Dicke model of 20 + 50 qubits

Qubits with Pauli matrices X, Y, Z form groups of N = 20 and 50, and Σₛ sums over group s. They couple to an untruncated mode through q = a + a† and yₛ = ΣₛXᵢ/√Nₛ. In units of a's quantum,
H = a†a + 0.125Σ₁Zᵢ + 0.5Σ₂Zᵢ + 0.3qy₁ + 0.25qy₂.
Enclose the ground energy E over all spin sectors, and ⟨q²⟩.

Bounds are rounded outwards (lower ones down, upper ones up), and product states' energies are rounded up. Gaps come from the printed numbers.

With |A|² = A†A, a†a = |a − a†|²/4 + q²/4 − 1/2, so the commuting coordinates x = (q, y₁, y₂) have the potential xᵀKx/4, with K = [1, 0.6, 0.5; 0.6, 0, 0; 0.5, 0, 0]. The qubits' splittings are Δ = 0.25, 1. If each group were an oscillator (Holstein–Primakoff), the squared frequencies would be the eigenvalues of diag(1, 0.25, 1)(K + diag(0, 0.25, 1)), so z³ − 2.0625z² + 0.785z + 0.043125 = 0 and z ≈ −0.0486, 0.580, 1.53. A negative root means that ⟨X⟩ = 0 is unstable at large N, so there is no estimate. A product state with ⟨X⟩ = 0.851, 0.209, and each mode in its best Gaussian state, gives E ≤ −28.0445. Ritz's method on 7936 permutation-symmetric states about ⟨X⟩ = 0 gives E ≤ −28.1006, a gain of C ≈ 0.0561.

From below, subtract |A|²/4 for one operator A on each mode and each qubit, as if the ground state were a Gaussian in x.
For a: A = (a − a†) + 0.955q + 0.653y₁ + 0.265y₂. Its commutator leaves (0.955 − 1)/2 = −0.0225.
For a qubit of group 1: A = −icY + 0.691(X − y₁/√20) + (0.139q + 0.14y₁ − 0.038y₂)/√20. Its own X has the weight 0.691 + (0.14 − 0.691)/20 = 0.66345, so c = 0.25/0.66345 ≈ 0.37682 makes the commutator supply 0.125Z. In the sum over the group, Σ(X − y/√N)² = N − y² and its cross terms cancel, so the group costs 20(c² + 0.691²)/4 ≤ 3.0974.
For a qubit of group 2: A = −icY + 1.012(X − y₂/√50) + (0.257q − 0.172y₁ + 0.975y₂)/√50. Its own X has the weight 1.012 + (0.975 − 1.012)/50 = 1.01126, so c = 1/1.01126 ≈ 0.988865, and the cost is 50(c² + 1.012²)/4 ≤ 25.025.
Let W's rows be the linear forms in x that end each A. What is left of K is
K + diag(0, 0.691², 1.012²) − WᵀW = [0.002605, 0.001129, 0.001632; 0.001129, 0.001888, −0.000025; 0.001632, −0.000025, 0.00185].
That is positive semidefinite, with the nonzero pivots 0.0026, 0.0014, 4.4e-4, so E ≥ −0.0225 − 3.0974 − 25.025 = −28.1449.

With more digits, and with parts of W left out:
restriction | lower bound | gap/C | time
no x in the mode's A (adiabatic) | −28.545 | 7.9 | 10 ms
W diagonal | −28.990 | 16 | 10 ms
no q in the qubits' A | −28.177 | 1.4 | 10 ms
no y in the mode's A | −28.518 | 7.4 | 10 ms
no restriction | −28.1404 | 0.71 | 10 ms

Re-optimized squares give H + 0.05q² ≥ −27.7762 and H − 0.01q² ≥ −28.2468. Subtracting E ≤ −28.1006 and dividing shows 6.488 ≤ ⟨q²⟩ ≤ 14.62 in the ground state, where a's vacuum has 1.

With one thing changed, and C taken afresh in each row:
change | product state's ⟨X⟩ | its energy | oscillator estimate | E | gap/C
mode–qubit couplings × 0.25 | 0, 0 | −27.5000000 | −27.5066493 | [−27.5066436, −27.5066424] | 1.8e-4
× 0.5 | 0, 0 | −27.500000 | −27.529645 | [−27.529468, −27.529444] | 8.2e-4
× 0.75 | 0, 0 | −27.5000 | −27.5981 | [−27.5901, −27.5883] | 0.020
× 1.5 | 0.985, 0.606 | −33.200 | unstable | [−33.281, −33.246] | 0.76
× 2 | 0.997, 0.849 | −45.630 | unstable | [−45.698, −45.657] | 1.5
each N × 4 | 0.851, 0.209 | −112.178 | unstable | [−112.272, −112.232] | 0.74
each N × 20 | 0.851, 0.209 | −560.890 | unstable | [−560.984, −560.945] | 0.71